A lower bound worked in full for H₂GeNH₂, (3e, 3o)

The model geometry is Cs, with these bond lengths in Å: Ge–N 1.84; N–H1, N–H2 1.01; Ge–H3, Ge–H4 1.55. Angles: H1–N–Ge 118°, H3–Ge–N 105°. Dihedrals: H1–N–Ge–H3 169°, H2–N–Ge–H3 −54°. H is the Coulomb Hamiltonian of 3 electrons in the 3 natural orbitals of a ²A′ CASSCF/cc-pVDZ solution, with 20 inner orbitals (14 a′, 6 a″) kept full.

Orbitals (Cs labels; main atomic weights):
1 (a′): σ(Ge–N); N 2p 58%, Ge 4p 22%
2 (a′): on Ge; Ge 4p 63%, Ge 4s 19%
3 (a′): σ*(Ge–N); Ge 4p 44%, N 2p 15%, non-valence 23%

With E_pq = Σ_σ a†_pσ a_qσ, and leaving out the constant energy of the nuclei and inner orbitals, H = Σ h_pq E_pq + ½ Σ (pq|rs)(E_pq E_rs − δ_qr E_ps). The integrals below, rounded to whole millihartrees (mEh), define this finite model, whose lower bounds say nothing about the continuum. Those not related to them by permutation symmetry are zero.
h₁₁ = −1481, h₂₂ = −884, h₃₃ = −655, h₁₂ = −51, h₁₃ = −101, h₂₃ = −111
(11|11) = 602, (22|22) = 382, (33|33) = 574, (11|22) = 303, (11|33) = 568, (22|33) = 321
(12|12) = 35, (13|13) = 141, (23|23) = 37
(11|12) = 69, (11|13) = 122, (11|23) = 85, (12|13) = 57, (12|22) = −24, (12|23) = 19, (12|33) = 60, (13|22) = −11, (13|23) = 39, (13|33) = 127, (22|23) = −10, (23|33) = 78

Enclose its lowest doublet energy E by a trial state and a certificate short enough to check.

Energy bounds are rounded outwards (lower ones down, upper ones up), and floors on eigenvalues and the certificate's constant are rounded down. Gaps come from the printed energies.

The determinant Φ with occupations |210⟩ has E₀ = 2h₁₁ + h₂₂ + (11|11) + 2(11|22) − (12|12) = −2673. These orthogonal functions have its spin:
E₃₁²Φ/2, with coupling to Φ (13|13) = 141, lies −2h₁₁ + 2h₃₃ − (11|11) + (33|33) − 2(11|22) + 2(22|33) + (12|12) − (23|23) = 1658 above it
E₂₁E₃₁Φ, with coupling to Φ (12|13) = 57, lies −2h₁₁ + h₂₂ + h₃₃ − (11|11) + (22|22) − 2(11|22) + 2(22|33) + (12|12) − (23|23) = 1237 above it
E₃₁E₃₂Φ, with coupling to Φ (13|23) = 39
E₃₂E₂₁Φ, with squared norm 2 and coupling to Φ h₁₃ + (11|13) + (12|23) + (13|22) = 29
On Φ and these, H − E₀ has the lower triangle [0; 141, 1658; 57, −43, 1237; 39, −30, −19, 1451; 29, −23, 93, 47, 1588]. The coefficients 1, −0.09, −0.05, −0.03, −0.02 give E ≤ −2673 − 16.563/1.0123 ≤ −2689.36. Full CI, which is numerically exact, gives E ≤ −2689.587, so the correlation energy E₀ − E is 16.587 mEh.

On 3 electrons, H is a sum over pairs of K = (h + h′)/2 + v, where h and h′ act on the pair's two electrons and v is their repulsion. A doublet has on average 1.5 singlet and 1.5 triplet pairs. Each costs at least K's lowest eigenvalue for its spin (the D condition). The normalized pair 11 has 2×(−1481)/2 + 602 = −879.0, and 12 has (−1481 − 884)/2 + 303 ± 35. Here are K's blocks, as rounded lower triangles, each with a floor on its eigenvalues that was proved by exact elimination.
Singlet 11, 12, 13, 22, 23, 33: [−879.0; 61.5, −844.5; 101.1, 86.5, −359.0; 35.0, −70.0, 26.9, −502.0; 80.6, −42.5, 73.5, −92.6, −411.5; 141.0, 55.2, 108.2, 37.0, 31.8, −81.0] ≥ −962.0
Triplet 12, 13, 23: [−914.5; −27.5, −641.0; 80.5, −4.5, −485.5] ≥ −931.5
So E ≥ −1.5×962.0 − 1.5×931.5 ≥ −2840.3, a gap of 909% of the correlation energy.

Holes give the Q condition. The full shell has the Fock elements F₁₁ = −1481 + 602 + 2×303 − 35 + 2×568 − 141 = 687, F₂₂ = −884 + 382 + 2×303 − 35 + 2×321 − 37 = 674, F₃₃ = −655 + 574 + 2×568 − 141 + 2×321 − 37 = 1519, F₁₂ = 75, F₁₃ = 107 and F₂₃ = 70, and the energy tr(h + F) = −140. Its 3 holes have −F for h and the same repulsion, and form 1.5 singlet and 1.5 triplet pairs.
Singlet 11, 12, 13, 22, 23, 33: [−85.0; 44.5, −342.5; 96.9, 107.0, −394.0; 35.0, −87.0, 26.9, −292.0; 80.6, −45.5, 61.5, −63.6, −738.5; 141.0, 55.2, 103.9, 37.0, 60.8, −945.0] ≥ −993.3
Triplet 12, 13, 23: [−412.5; −7.0, −676.0; 83.5, −16.5, −812.5] ≥ −830.7
So E ≥ −140 − 1.5×993.3 − 1.5×830.7 = −2876.0, a gap of 1124%.

Subtracting squares first does better. Let γ_pq = ⟨E_pq⟩ and Γ_pq,rs = Σ_στ ⟨a†_pσ a†_qτ a_sτ a_rσ⟩ = Γ_qp,sr = Γ_rs,pq in a real state, so that ⟨H⟩ = Σ h_pq γ_pq + ½ Σ (pr|qs) Γ_pq,rs. ‖B‖² is ⟨B†B⟩ summed over any spin components, P†_pq = a†_p↑a†_q↓ + a†_q↑a†_p↓ (one term if p = q), and σ_pq = a†_p σ a_q with Pauli's matrices.
s₁ = ‖P†₁₁ + 0.3P†₁₂ + 0.1P†₃₃ + 0.06P†₂₃‖² = 1.1972 − 1.09γ₁₁ − 0.0936γ₂₂ − 0.0136γ₃₃ − 0.6γ₁₂ − 0.036γ₁₃ − 0.012γ₂₃ + 0.5Γ₁₁,₁₁ + 0.09Γ₁₂,₁₂ + 0.09Γ₁₂,₂₁ + 0.0036Γ₂₃,₂₃ + 0.0036Γ₂₃,₃₂ + 0.005Γ₃₃,₃₃ + 0.6Γ₁₁,₁₂ + 0.12Γ₁₁,₂₃ + 0.1Γ₁₁,₃₃ + 0.036Γ₁₂,₂₃ + 0.036Γ₁₂,₃₂ + 0.06Γ₁₂,₃₃ + 0.012Γ₂₃,₃₃
s₂ = ‖P†₁₃ + 0.76P†₁₂ + 0.05P†₂₃‖² = 3.1602 − 1.5776γ₁₁ − 0.5801γ₂₂ − 1.0025γ₃₃ − 0.1γ₁₂ − 0.076γ₁₃ − 1.52γ₂₃ + 0.5776Γ₁₂,₁₂ + 0.5776Γ₁₂,₂₁ + Γ₁₃,₁₃ + Γ₁₃,₃₁ + 0.0025Γ₂₃,₂₃ + 0.0025Γ₂₃,₃₂ + 1.52Γ₁₂,₁₃ + 0.076Γ₁₂,₂₃ + 1.52Γ₁₂,₃₁ + 0.076Γ₁₂,₃₂ + 0.1Γ₁₃,₂₃ + 0.1Γ₁₃,₃₂
s₃ = ‖P†₁₁ + 0.33P†₁₃ + 0.09P†₃₃ + 0.04P†₂₃‖² = 1.2291 − 1.1089γ₁₁ − 0.0016γ₂₂ − 0.1186γ₃₃ − 0.0264γ₁₂ − 0.7194γ₁₃ − 0.0072γ₂₃ + 0.5Γ₁₁,₁₁ + 0.1089Γ₁₃,₁₃ + 0.1089Γ₁₃,₃₁ + 0.0016Γ₂₃,₂₃ + 0.0016Γ₂₃,₃₂ + 0.00405Γ₃₃,₃₃ + 0.66Γ₁₁,₁₃ + 0.08Γ₁₁,₂₃ + 0.09Γ₁₁,₃₃ + 0.0264Γ₁₃,₂₃ + 0.0264Γ₁₃,₃₂ + 0.0594Γ₁₃,₃₃ + 0.0072Γ₂₃,₃₃
s₄ = ‖σ₁₁ + 0.4σ₁₂ − 0.12σ₁₃‖² = 3γ₁₁ + 0.48γ₂₂ + 0.0432γ₃₃ + 2.4γ₁₂ − 0.72γ₁₃ − 0.288γ₂₃ − 3Γ₁₁,₁₁ − 0.32Γ₁₂,₁₂ − 0.16Γ₁₂,₂₁ − 0.0288Γ₁₃,₁₃ − 0.0144Γ₁₃,₃₁ − 2.4Γ₁₁,₁₂ + 0.72Γ₁₁,₁₃ + 0.192Γ₁₂,₁₃ + 0.096Γ₁₂,₃₁
s₅ = ‖P†₂₂ + 0.73P†₁₁ + 0.07P†₃₃‖² = 1.5378 − 0.5329γ₁₁ − γ₂₂ − 0.0049γ₃₃ + 0.26645Γ₁₁,₁₁ + 0.5Γ₂₂,₂₂ + 0.00245Γ₃₃,₃₃ + 0.73Γ₁₁,₂₂ + 0.0511Γ₁₁,₃₃ + 0.07Γ₂₂,₃₃

In ⟨H⟩ − 595.9s₁ − 60.3s₂ − 338s₃ − 74s₄ − 45.9s₅, these coefficients change:
constant: −1.1972×595.9 − 3.1602×60.3 − 1.2291×338 − 1.5378×45.9 ≥ −1390
γ₁₁: −1481 + 1.09×595.9 + 1.5776×60.3 + 1.1089×338 − 3×74 + 0.5329×45.9 ≈ −559.07
γ₂₂: −884 + 0.0936×595.9 + 0.5801×60.3 + 0.0016×338 − 0.48×74 + 45.9 ≈ −782.32
γ₃₃: −655 + 0.0136×595.9 + 1.0025×60.3 + 0.1186×338 − 0.0432×74 + 0.0049×45.9 ≈ −549.33
γ₁₂: −102 + 0.6×595.9 + 0.1×60.3 + 0.0264×338 − 2.4×74 ≈ 92.89
γ₁₃: −202 + 0.036×595.9 + 0.076×60.3 + 0.7194×338 + 0.72×74 ≈ 120.47
γ₂₃: −222 + 0.012×595.9 + 1.52×60.3 + 0.0072×338 + 0.288×74 ≈ −99.45
Γ₁₁,₁₁: 301 − 0.5×595.9 − 0.5×338 + 3×74 − 0.26645×45.9 ≈ 43.82
Γ₁₂,₁₂: 303 − 0.09×595.9 − 0.5776×60.3 + 0.32×74 ≈ 238.22
Γ₁₂,₂₁: 35 − 0.09×595.9 − 0.5776×60.3 + 0.16×74 ≈ −41.62
Γ₁₃,₁₃: 568 − 60.3 − 0.1089×338 + 0.0288×74 ≈ 473.02
Γ₁₃,₃₁: 141 − 60.3 − 0.1089×338 + 0.0144×74 ≈ 44.96
Γ₂₂,₂₂: 191 − 0.5×45.9 = 168.05
Γ₂₃,₂₃: 321 − 0.0036×595.9 − 0.0025×60.3 − 0.0016×338 ≈ 318.16
Γ₂₃,₃₂: 37 − 0.0036×595.9 − 0.0025×60.3 − 0.0016×338 ≈ 34.16
Γ₃₃,₃₃: 287 − 0.005×595.9 − 0.00405×338 − 0.00245×45.9 ≈ 282.54
Γ₁₁,₁₂: 138 − 0.6×595.9 + 2.4×74 = −41.94
Γ₁₁,₁₃: 244 − 0.66×338 − 0.72×74 = −32.36
Γ₁₁,₂₂: 35 − 0.73×45.9 ≈ 1.49
Γ₁₁,₂₃: 114 − 0.12×595.9 − 0.08×338 ≈ 15.45
Γ₁₁,₃₃: 141 − 0.1×595.9 − 0.09×338 − 0.0511×45.9 ≈ 48.64
Γ₁₂,₁₃: 170 − 1.52×60.3 − 0.192×74 ≈ 64.14
Γ₁₂,₂₃: 38 − 0.036×595.9 − 0.076×60.3 ≈ 11.96
Γ₁₂,₃₁: 114 − 1.52×60.3 − 0.096×74 = 15.24
Γ₁₂,₃₂: −22 − 0.036×595.9 − 0.076×60.3 ≈ −48.04
Γ₁₂,₃₃: 78 − 0.06×595.9 ≈ 42.25
Γ₁₃,₂₃: 120 − 0.1×60.3 − 0.0264×338 ≈ 105.05
Γ₁₃,₃₂: 78 − 0.1×60.3 − 0.0264×338 ≈ 63.05
Γ₁₃,₃₃: 254 − 0.0594×338 ≈ 233.92
Γ₂₂,₃₃: 37 − 0.07×45.9 ≈ 33.79
Γ₂₃,₃₃: 156 − 0.012×595.9 − 0.0072×338 ≈ 146.42
Sharing each, unrounded, among its equal moments gives new integrals, and a new K.
Singlet 11, 12, 13, 22, 23, 33: [−471.43; 3.19, −474.10; 19.71, 14.83, −36.22; 1.49, −1.10, 26.87, −446.22; 10.93, 12.08, 107.27, −49.30, −313.50; 48.64, 29.87, 208.00, 33.79, 68.37, 15.75] ≥ −476.39
Triplet 12, 13, 23: [−390.86; −0.41, −126.14; −0.12, 44.22, −381.83] ≥ −390.87
So E ≥ −1390 − 1.5×476.39 − 1.5×390.87 = −2690.89, a gap of 7.9%, and with the short trial state −2690.89 ≤ E ≤ −2689.36.

What each square buys, with the weights optimized afresh each time:
square | E ≥ with those up to it | E ≥ with all but it
s₁ | −2813.8 | −2792.5
s₂ | −2755.8 | −2718.0
s₃ | −2723.3 | −2748.2
s₄ | −2706.4 | −2722.7
s₅ | −2690.9 | −2706.4

A semidefinite program over all squares of aa, a†a† and a†a (DQG) certifies −2689.617 (a gap of 0.18%, in 0.03 s). Adding T1 and T2′, the sums of two squares of cubic operators whose three-electron terms cancel, gives −2689.588 (exact but for rounding).